Stretching zero-point energy of dichloromethanol

Consider the 5 bonds of dichloromethanol (SMILES OC(Cl)Cl), with the dihedral H–C–O–H near 180°, leaving out all other motion: 1 and 2 are C–Cl (1.818 Å, a = 1.73 Å⁻¹); 3 is C–O (1.350 Å, a = 2.11 Å⁻¹); 4 is C–H (1.095 Å, a = 1.95 Å⁻¹); 5 is O–H (0.971 Å, a = 2.34 Å⁻¹). With Δrᵢ a bond's extension and aᵢ its Morse parameter, let xᵢ = aᵢΔrᵢ ∈ ℝ, pᵢ = −i∂/∂xᵢ and yᵢ = 1 − exp(−xᵢ). Wilson's kinetic matrix and B3LYP/def2-SVP force constants, rounded and without couplings under 0.4%, give symmetric matrices g and f. In cm⁻¹, H = p·gp + y·fy, with

p·gp = 5.65(p₁² + p₂²) + 10.9p₃² + 68.9p₄² + 97.4p₅² − 2.7p₁p₂ − 3.9(p₁p₃ + p₂p₃) − 2.8(p₁p₄ + p₂p₄) − 3.8p₃p₄ − 3.5p₃p₅,
y·fy = 22600(y₁² + y₂²) + 38100y₃² + 36700(y₄² + y₅²) + 7600y₁y₂ + 8700(y₁y₃ + y₂y₃) + 920(y₁y₄ + y₂y₄) − 380(y₁y₅ + y₂y₅) + 2000y₃y₄ + 1200y₃y₅ − 330y₄y₅.

Bound its lowest eigenvalue E. All claims are about this model, not about experiment.

Bounds, including any figure marked "at least", are rounded outwards (lower ones down, upper ones up); within lower bounds, ε and d·η/2 are rounded up, and the bonds' energies down. The percentages below come from the printed numbers.

Uncoupled, each bond would be a Morse oscillator with energy √(gᵢᵢfᵢᵢ) − gᵢᵢ/4, in all 2·355.925 + 641.705 + 1572.942 + 1866.306 = 4792.803. Since |2gᵢⱼpᵢpⱼ| ≤ ε(gᵢᵢpᵢ² + gⱼⱼpⱼ²) for ε = |gᵢⱼ|/√(gᵢᵢgⱼⱼ), and likewise for f, paying for the cross terms leaves the shares (0.441, 0.441, 0.378, 0.788, 0.946) of the gᵢᵢ and (0.659, 0.659, 0.658, 0.936, 0.964) of the fᵢᵢ. So E ≥ 2·192.01 + 320.36 + 1352.09 + 1782.46 = 3838.93, and with one quantum in bond 1 the next level is at least 4219.22.

Completing a square with any vector field F(x) gives p·gp ≥ div F − F·g⁻¹F. Take F = N(y − η) for a matrix N with diagonal d, so that div F = Σdᵢ(1 − yᵢ), and put η = f⁻¹d/2. What remains is a quadratic form, and

E ≥ tr N − d·η/2 whenever f − Nᵀg⁻¹N ⪰ 0.

For N = diag(248.8, 248.8, 485.7, 1483.1, 1851) that matrix has the pivots 9370, 9330, 10900, 1410, 3.88, and E ≥ 4317.4 − 40.36. The choice N = √(gf) makes the matrix vanish. Its trace is half the sum of the harmonic frequencies 608.7, 725.5, 1259.9, 3178.8, 3780.9, which before their rounding is at least 4776.96. It has d = (334.82, 334.82, 628.03, 1588.97, 1890.34) and η = (0.00515, 0.00515, 0.00610, 0.0215, 0.0258), whose unrounded values give d·η/2 ≤ 45.09.

From above, take the product of exp(−bᵢ(1 − mᵢ)xᵢ + bᵢyᵢ), with b = (63.25, 63.25, 59.12, 23.08, 19.41) and means ⟨y⟩ = m = (0.00555, 0.00555, 0.00622, 0.0215, 0.0258). Its energy is 2374.47 (kinetic) + 2374.52 (variances) + 45.48 (m·fm). Ritz's method multiplies it by polynomials in y. Each distance below is to the best opposite bound, 4731.87 or 4732.10, relative to the anharmonic correction 45.09.

method | bound | distance | time
N diagonal | ≥ 4277.04 | 1010% | 30 ms
N on bonds that meet (19 entries) | ≥ 4724.0 | 18% | 40 ms
N full (25 entries) | ≥ 4731.87 | 0.51% | 10 ms
degree 0 (1 function) | ≤ 4794.5 | 139% | 30 ms
degree 2 (21 functions) | ≤ 4737.0 | 11% | 40 ms
degree 4 (126 functions) | ≤ 4732.53 | 1.5% | 40 ms
degree 6 (462 functions) | ≤ 4732.14 | 0.60% | 60 ms
degree 8 (1287 functions) | ≤ 4732.10 | 0.51% | 100 ms

Temple's inequality cannot start, since 4219.22 is 513 below the trial energy. So 4731.87 ≤ E ≤ 4732.10 for dichloromethanol, and the uncoupled value is too high by at least 60.

Forcing some entries of N to zero, and maximizing its trace again, shows what the 5 kinds of pair with the largest |NᵢⱼNⱼᵢ| are worth; the loss is the fall in the lower bound. Couplings are relative to the geometric mean of the diagonal, and the correlation of the y's is the Ritz state's.

pairs | bonds | in g | in f | correlation | loss
(1,2) | C–Cl, C–Cl | −0.239 | 0.168 | −0.207 | 48
(1,3) (2,3) | C–Cl, C–O | −0.248 | 0.148 | −0.182 | 110
(3,4) | C–O, C–H | −0.069 | 0.027 | −0.042 | 30
(1,4) (2,4) | C–Cl, C–H | −0.071 | 0.016 | −0.032 | 56
(3,5) | C–O, O–H | −0.054 | 0.016 | −0.031 | 21

For other masses, recalculate the full N, and the Ritz value at degree 8 with b and m adapted to the new g. A deuteron on bond 4 makes g₄₄ = 37.12 and 4313.20 ≤ E ≤ 4313.43. A deuteron on bond 5 makes g₅₅ = 51.64 and 4228.70 ≤ E ≤ 4228.92. In this model deuterium therefore prefers bond 5 (O–H), by at least 84 cm⁻¹.

Gaps and ratios use the printed bounds unless stated. Intermediate decimals and uncertified values are each rounded from full precision. The final lower bound is that of the full N, kept to eight decimals.